Barta bounds for the 2pπ level of BHe⁶⁺ at R = 2

An electron in ℝ³ has H = −½Δ − 5/r_A − 2/r_B in atomic units, with A and B fixed 2 apart. With ξ = (r_A+r_B)/2 and η = (r_B−r_A)/2, 2pπ is ρe^(iφ)f(ξ)g(η), in cylindrical ρ and φ, where f has no node and g has no node. We enclose its energy E without any integral.

Bounds are rounded outwards (lower ones down, upper ones up). Gaps come from the printed bounds.

The atomic ψ = ρe^(iφ)exp(−(5/2)r_A) has Hψ/ψ = −25/8 − 2/r_B, which has no floor. With both cusps, ρe^(iφ)exp(−(5/2)r_A − r_B) has Hψ/ψ = −29/8 − (5/2)cos θ, where AB subtends θ at the electron, so −49/8 ≤ E ≤ −9/8.

For E = −(1/2)p², 2r_Ar_B(H−E) acts on fg as the sum of
X = −(ξ²−1)∂² − 4ξ∂ + p²(ξ²−1) − 14ξ and Y = −(1−η²)∂² + 4η∂ + p²(1−η²) − 6η.
X's lowest eigenvalue α and Y's lowest β grow with p and cancel at 2pπ, so α + β ≥ 0 at some p proves E ≥ −(1/2)p². By Barta's inequality they lie within the ranges of Xf/f and Yg/g for positive trial functions.

From below, take p = 2.87, t = (ξ−1)/(ξ+1) in [0,1), and f = (ξ+1)^(0.44) e^(−2.87ξ)h(t). Then Xf/f has the term (5.74×2.44 − 14)ξ ≥ 0.0056, and the rest is −3.4056 − 0.6336t − [t(1−t)²h″ + (2 − 12.6t − 0.88t²)h′]/h. Put h = exp(∫v dt) with v = 0.05. That makes the rest
−3.5056 − 0.0061t + 0.049t² − 0.0025t³,
whose turning and end values are −3.5056 at t = 0, −3.5058 at 0.06 and −3.4652 at 1. Adding the ξ term's 0.0056, α ≥ −3.501.
Put g = exp(∫v dη) with v = 1.87 + 0.88η − 0.37η². Then Yg/g = 8.2369 − 6η − 8.2369η² − (1−η²)(4.3769 + 2.5512η − 0.6094η² − 0.6512η³ + 0.1369η⁴) + 4η(1.87 + 0.88η − 0.37η²)
= 3.86 − 1.0712η + 0.2694η² + 1.7224η³ − 0.7463η⁴ − 0.6512η⁵ + 0.1369η⁶,
whose turning and end values are 3.5200 at η = −1, 4.2244 at −0.48, 3.5413 at 0.53, 3.5754 at 0.83 and 3.5200 at 1. So β ≥ 3.520, α + β ≥ 0.019, and E ≥ −(1/2)(2.87)² ≥ −4.119. Here and below, coefficients are shown rounded, but each step and value uses the exact ones.

From above, take p = 2.855, and f = (ξ+1)^(0.45) e^(−2.855ξ)h(t). Then Xf/f has the term (5.71×2.45 − 14)ξ ≤ −0.0105, and the rest is −3.4695 − 0.6525t − [t(1−t)²h″ + (2 − 12.52t − 0.9t²)h′]/h. Put h = exp(∫v dt) with v = 0.05. That makes the rest
−3.5695 − 0.029t + 0.05t² − 0.0025t³,
whose turning and end values are −3.5695 at t = 0, −3.5738 at 0.30 and −3.5510 at 1. Adding the ξ term's −0.0105, α ≤ −3.561.
Put g = exp(∫v dη) with v = 2.02 + 0.54η − 0.18η². Then Yg/g = 8.1510 − 6η − 8.1510η² − (1−η²)(4.6204 + 1.8216η − 0.4356η² − 0.1944η³ + 0.0324η⁴) + 4η(2.02 + 0.54η − 0.18η²)
= 3.5306 + 0.2584η − 0.9350η² + 1.296η³ − 0.468η⁴ − 0.1944η⁵ + 0.0324η⁶,
whose turning and end values are 0.8000 at η = −1, 3.5550 at 0.25, 3.5531 at 0.46, 3.5568 at 0.73 and 3.5200 at 1. So β ≤ 3.557, α + β ≤ −0.004, and E ≤ −(1/2)(2.855)² ≤ −4.075.

At p = 2.87, α's floor −3.501 becomes −4.04 without the coefficient 0.05. At p = 2.87, β's floor 3.520 becomes −3.96 without the coefficient 1.87, 0.00 without the coefficient 0.88 and 2.04 without the coefficient −0.37. Without (ξ+1)^(0.44), Xf/f would fall like −2.52ξ and give no bound.

Tuning p and the polynomials in the two exponents, of the listed degrees in t and η, gives these bounds on E. It starts from a fit to the finite-difference results below. The slack is how far the floors lie under α and β at the true p.
degrees | lower | upper | gap/(−E) | slack under α, β | time
0, 0 | −11.3 | −2.6 | 213% | 0.5, 10 | 2 ms
0, 1 | −6.13 | −3.99 | 52% | 0.5, 4 | 20 ms
1, 2 | −4.21 | −4.07 | 3.4% | 0.0004, 0.3 | 50 ms
1, 3 | −4.107 | −4.083 | 0.59% | 0.0004, 0.06 | 50 ms
2, 4 | −4.0901 | −4.0878 | 0.056% | 1×10⁻⁵, 0.004 | 70 ms
3, 6 | −4.08888 | −4.08863 | 0.0061% | <10⁻⁶, 0.0003 | 0.1 s
4, 8 | −4.088801 | −4.088788 | 0.00032% | <10⁻⁶, 2×10⁻⁵ | 0.1 s

Finite differences, uncertified, give E ≈ −4.08879 and α = −β ≈ −3.559. At degree 3, the best Yg/g touches its floor at −1.00 (weight 0.02), 0.53 (weight 0.76) and 1.00 (weight 0.22), the weights being the Lagrange multipliers of the search for the highest floor. As a distribution these have ⟨η⟩ = 0.60 and ⟨η²⟩ = 0.45, against the true 0.61 and 0.45.